Temple–Kato bounds from the top down for a linear rotor in an axial field

(a) A linear rotor has H = L² + V with V = −2 cos θ − (1/4) cos²θ, in units of its rotational constant. E₀ < E₁ < … are its levels with L_z = 1. Starting from a crude lower bound on E₂, enclose E₁ and then E₀.
(b) As in (a), with V = −2 cos θ − (1/2) cos²θ.
(c) As in (a), with V = −2 cos θ − 4 cos²θ.

Bounds are rounded outwards (lower ones down, upper ones up), and energy variances are rounded up. Gaps and percentages come from the rounded numbers as printed.

(a) Writing ψ = f(θ) sin θ e^(iϕ) turns H into −∇² + V on f, where ∇²f = f″ + 3f′ cot θ, with weight sin³θ, and V gains the constant 2. With c = cos θ ∈ [−1, 1] and the constant 2 included, V = −c²/4 − 2c + 2.

Without V, level n is n(n + 3). Since
  V + 1/4 = −c²/4 − 2c + 9/4 = (1 − c)(c/4 + 9/4) ≥ 0
min–max gives E₂ ≥ 10 − 1/4 = 39/4.

Write η for a state's mean energy and σ² for its variance. For χ = −1/6 + c + c²/3, (H − 6)χ = −c⁴/12 − 11c³/12 + c²/24 + c/3. Averaging over the normalized measure, ⟨cⁿ⁺²⟩/⟨cⁿ⟩ = (n + 1)/(n + 5) and odd moments vanish, so ⟨c²⟩ = 1/5, ⟨c⁴⟩ = 3/35, ⟨c⁶⟩ = 1/21 and ⟨c⁸⟩ = 1/33. Then
  ‖χ‖² = ⟨c⁴/9 + 2c³/3 + 8c²/9 − c/3 + 1/36⟩ = 1/105 + 8/45 + 1/36 = 271/1260
  (χ, (H − 6)χ) = ⟨−c⁶/36 − 7c⁵/18 − 8c⁴/9 + 11c³/36 + 47c²/144 − c/18⟩ = −1/756 − 8/105 + 47/720 = −37/3024
  ‖(H − 6)χ‖² = ⟨c⁸/144 + 11c⁷/72 + 5c⁶/6 − 19c⁵/144 − 39c⁴/64 + c³/36 + c²/9⟩ = 1/4752 + 5/126 − 117/2240 + 1/45 = 1315/133056
so η₁ = 6 + (−37/3024)/(271/1260) = 19327/3252 and σ₁² = (1315/133056)/(271/1260) − (185/3252)² < 0.0428. As (H − E₁)(H − 39/4) ≥ 0, E₁ ≥ 19327/3252 − 0.0428/(39/4 − 19327/3252) > 5.9318.

Now E₁ ≥ 29/5 serves in Temple's inequality for the lowest level. For f = 1 + c/2, (H − 2)f = −c³/8 − 5c²/4. With the same moments,
  ‖f‖² = ⟨c²/4 + c + 1⟩ = 1/20 + 1 = 21/20
  (f, (H − 2)f) = ⟨−c⁴/16 − 3c³/4 − 5c²/4⟩ = −3/560 − 1/4 = −143/560
  ‖(H − 2)f‖² = ⟨c⁶/64 + 5c⁵/16 + 25c⁴/16⟩ = 1/1344 + 15/112 = 181/1344
so η = 2 + (−143/560)/(21/20) = 1033/588 and σ² = (181/1344)/(21/20) − (143/588)² < 0.0692. Thus E₀ ≥ 1033/588 − 0.0692/(29/5 − 1033/588) > 1.7396.

Since E₀ ≤ 1033/588, also (H − 1033/588)(H − E₁) ≥ 0, and χ gives Kato's E₁ ≤ 19327/3252 + 0.0428/(19327/3252 − 1033/588) < 5.9534.

So 1.7396 ≤ E₀ ≤ 1.7569, a gap of 0.43% of the height above the bottom of the well (4.00). Numerically (uncertified) E₀ ≈ 1.75000. On the same scale the lower bound misses it by 0.26%, and the upper by 0.17%. The interval 5.9318 ≤ E₁ ≤ 5.9534, around the numerical 5.94004, is 0.52% of the numerical spacing.

(b) With c = cos θ ∈ [−1, 1] and the constant 2 included, V = −c²/2 − 2c + 2.

Without V, level n is n(n + 3). Since
  V + 1/2 = −c²/2 − 2c + 5/2 = (1 − c)(c/2 + 5/2) ≥ 0
min–max gives E₂ ≥ 10 − 1/2 = 19/2.

For χ = −1/6 + c + c²/3, (H − 6)χ = −c⁴/6 − 7c³/6 + c²/12 + c/3. Averaging over the normalized measure, ⟨cⁿ⁺²⟩/⟨cⁿ⟩ = (n + 1)/(n + 5) and odd moments vanish, so ⟨c²⟩ = 1/5, ⟨c⁴⟩ = 3/35, ⟨c⁶⟩ = 1/21 and ⟨c⁸⟩ = 1/33. Then
  ‖χ‖² = ⟨c⁴/9 + 2c³/3 + 8c²/9 − c/3 + 1/36⟩ = 1/105 + 8/45 + 1/36 = 271/1260
  (χ, (H − 6)χ) = ⟨−c⁶/18 − 5c⁵/9 − 10c⁴/9 + 7c³/18 + 23c²/72 − c/18⟩ = −1/378 − 2/21 + 23/360 = −257/7560
  ‖(H − 6)χ‖² = ⟨c⁸/36 + 7c⁷/18 + 4c⁶/3 − 11c⁵/36 − 37c⁴/48 + c³/18 + c²/9⟩ = 1/1188 + 4/63 − 37/560 + 1/45 = 3407/166320
so η₁ = 6 + (−257/7560)/(271/1260) = 9499/1626 and σ₁² = (3407/166320)/(271/1260) − (257/1626)² < 0.0703. As (H − E₁)(H − 19/2) ≥ 0, E₁ ≥ 9499/1626 − 0.0703/(19/2 − 9499/1626) > 5.8227.

Now E₁ ≥ 17/3 serves in Temple's inequality for the lowest level. For f = 1 + c/2, (H − 2)f = −c³/4 − 3c²/2. With the same moments,
  ‖f‖² = ⟨c²/4 + c + 1⟩ = 1/20 + 1 = 21/20
  (f, (H − 2)f) = ⟨−c⁴/8 − c³ − 3c²/2⟩ = −3/280 − 3/10 = −87/280
  ‖(H − 2)f‖² = ⟨c⁶/16 + 3c⁵/4 + 9c⁴/4⟩ = 1/336 + 27/140 = 47/240
so η = 2 + (−87/280)/(21/20) = 167/98 and σ² = (47/240)/(21/20) − (29/98)² < 0.099. Thus E₀ ≥ 167/98 − 0.099/(17/3 − 167/98) > 1.6790.

Since E₀ ≤ 167/98, also (H − 167/98)(H − E₁) ≥ 0, and χ gives Kato's E₁ ≤ 9499/1626 + 0.0703/(9499/1626 − 167/98) < 5.8590.

So 1.6790 ≤ E₀ ≤ 1.7041, a gap of 0.60% of the height above the bottom of the well (4.19). Numerically (uncertified) E₀ ≈ 1.69415. On the same scale the lower bound misses it by 0.36%, and the upper by 0.24%. The interval 5.8227 ≤ E₁ ≤ 5.8590, around the numerical 5.83716, is 0.88% of the numerical spacing.

(c) With c = cos θ ∈ [−1, 1] and the constant 2 included, V = −4c² − 2c + 2.

Without V, level n is n(n + 3). Since
  V + 4 = −4c² − 2c + 6 = (1 − c)(4c + 6) ≥ 0
min–max gives E₂ ≥ 10 − 4 = 6.

For χ = −1/4 + c + c²/4, (H − 4)χ = −c⁴ − 9c³/2 + c² + 5c/2. Averaging over the normalized measure, ⟨cⁿ⁺²⟩/⟨cⁿ⟩ = (n + 1)/(n + 5) and odd moments vanish, so ⟨c²⟩ = 1/5, ⟨c⁴⟩ = 3/35, ⟨c⁶⟩ = 1/21 and ⟨c⁸⟩ = 1/33. Then
  ‖χ‖² = ⟨c⁴/16 + c³/2 + 7c²/8 − c/2 + 1/16⟩ = 3/560 + 7/40 + 1/16 = 17/70
  (χ, (H − 4)χ) = ⟨−c⁶/4 − 17c⁵/8 − 4c⁴ + 11c³/4 + 9c²/4 − 5c/8⟩ = −1/84 − 12/35 + 9/20 = 2/21
  ‖(H − 4)χ‖² = ⟨c⁸ + 9c⁷ + 73c⁶/4 − 14c⁵ − 43c⁴/2 + 5c³ + 25c²/4⟩ = 1/33 + 73/84 − 129/70 + 5/4 = 118/385
so η₁ = 4 + (2/21)/(17/70) = 224/51 and σ₁² = (118/385)/(17/70) − (20/51)² < 1.11. As (H − E₁)(H − 6) ≥ 0, E₁ ≥ 224/51 − 1.11/(6 − 224/51) > 3.701.

Now E₁ ≥ 11/3 serves in Temple's inequality for the lowest level. For f = 1 + c/2 + c²/2, (H − 1)f = −2c⁴ − 3c³ + c²/2 + c/2. With the same moments,
  ‖f‖² = ⟨c⁴/4 + c³/2 + 5c²/4 + c + 1⟩ = 3/140 + 1/4 + 1 = 89/70
  (f, (H − 1)f) = ⟨−c⁶ − 5c⁵/2 − 13c⁴/4 − 5c³/2 + 3c²/4 + c/2⟩ = −1/21 − 39/140 + 3/20 = −37/210
  ‖(H − 1)f‖² = ⟨4c⁸ + 12c⁷ + 7c⁶ − 5c⁵ − 11c⁴/4 + c³/2 + c²/4⟩ = 4/33 + 1/3 − 33/140 + 1/20 = 207/770
so η = 1 + (−37/210)/(89/70) = 230/267 and σ² = (207/770)/(89/70) − (37/267)² < 0.193. Thus E₀ ≥ 230/267 − 0.193/(11/3 − 230/267) > 0.792.

Since E₀ ≤ 230/267, also (H − 230/267)(H − E₁) ≥ 0, and χ gives Kato's E₁ ≤ 224/51 + 1.11/(224/51 − 230/267) < 4.707.

So 0.792 ≤ E₀ ≤ 0.862, a gap of 1.0% of the height above the bottom of the well (6.82). Numerically (uncertified) E₀ ≈ 0.8246. On the same scale the lower bound misses it by 0.48%, and the upper by 0.55%. The interval 3.701 ≤ E₁ ≤ 4.707, around the numerical 4.3696, is 28% of the numerical spacing.